From D towards DQG, one inequality at a time: triplet PCl at 3 Å, (8e, 8o)

The bond is stretched from 2.04 to 3 Å. H is the Coulomb Hamiltonian of 8 electrons in the 8 natural orbitals of a ³A₂ CASSCF/cc-pVDZ solution, with 12 inner orbitals (8 a₁, 2 b₁, 2 b₂) kept full. This finite model is defined by its integrals in double precision, and its lower bounds say nothing about the continuum.

Orbitals (C2v labels; main atomic weights; outer means beyond the valence shells):
1 (b₁), 2 (b₂): Cl 3pπ
3 (a₁): σ; Cl 3p 61%, P 3p 39%
4 (b₁), 5 (b₂): P 3pπ
6 (a₁): σ*; P 3p 60%, Cl 3p 39%
7 (a₁), 8 (a₂): outer Cl dδ

The determinant Φ with occupations |22211000⟩ and unpaired spins up lies at −800.1278 hartree. E is H's lowest triplet eigenvalue, in millihartree (mEh) from there, and −E will be called the correlation energy. Starting from the D lower bound, how much does each short violated inequality of type Q or G buy?

Energy bounds are rounded outwards (lower ones down, upper ones up). The gaps and percentages that follow come from the printed numbers.

⟨H⟩ is linear in the one- and two-electron density matrices (the moments), so its minimum under conditions that every state obeys is a lower bound, here certified in interval arithmetic. The minimizing moments are called the optimum. With annihilators a, occupations n = a†a and their total N, ⟨B†B⟩ ≥ 0 for any linear combination B of monomials aa (D), a†a† (Q) or a†a (G). With S_z = S = 1, the sum rules are ⟨X(N↑ − 5)⟩ = ⟨X(N↓ − 3)⟩ = ⟨XS₊⟩ = 0 for X = 1 or a†a.

Full CI (600 ³A₂ functions) gives a state Ψ with the leading weights |22211000⟩ 0.763, |22011200⟩ 0.124, |22111100⟩ 0.098, |11211011⟩ 0.0036, |20211020⟩ 0.0012, |02211020⟩ 0.0012 and occupations 1.987, 1.987, 1.646, 1.002, 1.002, 0.355, 0.011, 0.011. Ψ proves E ≤ −91.84 and is numerically exact, so a lower bound's gap to that is its own slack. D gives E ≥ −2703.0, a gap of 2843% of the correlation energy, and DQG gives E ≥ −95.03 (3.5%, in 0.6 s). Each step below finds a few monomials that expose a violation in the last optimum, imposes the condition on all their combinations (a small block of its matrix), and minimizes again. Progress is given as a share of the way from D to DQG. Moments are uncertified, and those of the D optimum include the occupations 2.001, 2.001, 0.000, 1.999, 1.999, 0.000, 0.000, 0.000.

Step 1. The optimum violates G on orbitals 1 [Cl 3pπ] and 5 [P 3pπ]. For B = a†₁↑a₅↑, B†B = (1−n₁↑)n₅↑ = n₅↑ − n₁↑n₅↑ has the mean 0.006 in Ψ, but −3.685 in that optimum. Then E ≥ −2699.2, up by 3.8, and 0.1% of the way.

Step 2. The optimum violates G on orbitals 2 [Cl 3pπ] and 4 [P 3pπ]. For B = a†₂↑a₄↓, B†B = (1−n₂↑)n₄↓ = n₄↓ − n₂↑n₄↓ has the rounded mean 0.000 in Ψ, but −4.127 in that optimum. Then E ≥ −2693.8, up by 5.4, and 0.4% of the way.

Step 3. The optimum violates G on orbitals 2 [Cl 3pπ] and 4 [P 3pπ]. For B = a†₄↑a₂↓, B†B = n₂↓(1−n₄↑) = n₂↓ − n₂↓n₄↑ has the mean 0.025 in Ψ, but −2.999 in that optimum. Then E ≥ −2689.3, up by 4.5, and 0.5% of the way.

Step 4. The optimum violates G on orbitals 2 [Cl 3pπ] and 5 [P 3pπ]. For B = a†₅↑a₂↑, B†B = n₂↑(1−n₅↑) = n₂↑ − n₂↑n₅↑ has the mean 0.025 in Ψ, but −3.458 in that optimum. Then E ≥ −2686.3, up by 3.0, and 0.6% of the way.

Step 5. The optimum violates G on orbitals 1 [Cl 3pπ] and 4 [P 3pπ]. For B = a†₄↑a₁↓, B†B = n₁↓(1−n₄↑) = n₁↓ − n₁↓n₄↑ has the mean 0.025 in Ψ, but −4.241 in that optimum. Then E ≥ −2678.0, up by 8.3, and 1.0% of the way.

Step 6. The optimum violates G on orbitals 1 [Cl 3pπ] and 5 [P 3pπ]. For B = a†₅↑a₁↓, B†B = n₁↓(1−n₅↑) = n₁↓ − n₁↓n₅↑ has the mean 0.025 in Ψ, but −2.626 in that optimum. Then E ≥ −2673.4, up by 4.6, and 1.1% of the way.

Step 7. The optimum violates G on orbitals 2 [Cl 3pπ] and 5 [P 3pπ]. For B = a†₅↑a₂↓, B†B = n₂↓(1−n₅↑) = n₂↓ − n₂↓n₅↑ has the mean 0.025 in Ψ, but −3.081 in that optimum. Then E ≥ −2665.3, up by 8.1, and 1.4% of the way.

Step 8. The optimum violates G on orbitals 1 [Cl 3pπ] and 4 [P 3pπ]. For B = a†₄↑a₁↑, B†B = n₁↑(1−n₄↑) = n₁↑ − n₁↑n₄↑ has the mean 0.025 in Ψ, but −3.279 in that optimum. Then E ≥ −2664.1, up by 1.2, and 1.5% of the way.

Step 9. The optimum violates G on orbitals 2 [Cl 3pπ] and 5 [P 3pπ]. For B = a†₂↑a₅↓, B†B = (1−n₂↑)n₅↓ = n₅↓ − n₂↑n₅↓ has the rounded mean 0.000 in Ψ, but −4.180 in that optimum. Then E ≥ −2656.3, up by 7.8, and 1.8% of the way.

Step 10. The optimum violates G on orbitals 3 [σ] and 5 [P 3pπ]. For B = a†₅↑a₃↓, B†B = n₃↓(1−n₅↑) = n₃↓ − n₃↓n₅↑ has the rounded mean 0.000 in Ψ, but −1.900 in that optimum. Then E ≥ −2655.0, up by 1.3, and 1.8% of the way.

Some later steps, taken in the same way:
step | type | the block's lowest eigenvalue | E ≥ | of the way | gap over −E
15 | G | −2.1 | −2607.7 | 3.7% | 2739%
20 | G | −1.3 | −2249.2 | 17% | 2349%
30 | G | −0.65 | −1897.7 | 31% | 1966%
40 | Q | −0.61 | −1751.4 | 36% | 1807%

At step 10, withdrawing the block of step 1, 2, 3, 4, 5, 6, 7, 8, 9 or 10 would cost 5.9, 15.4, 16.0, under 0.1, 11.7, 20.7, 16.7, 9.9, 8.5 or 1.3 mEh. After step 40, the whole matrices still have an eigenvalue of −0.77 in Q and −2.9 in G.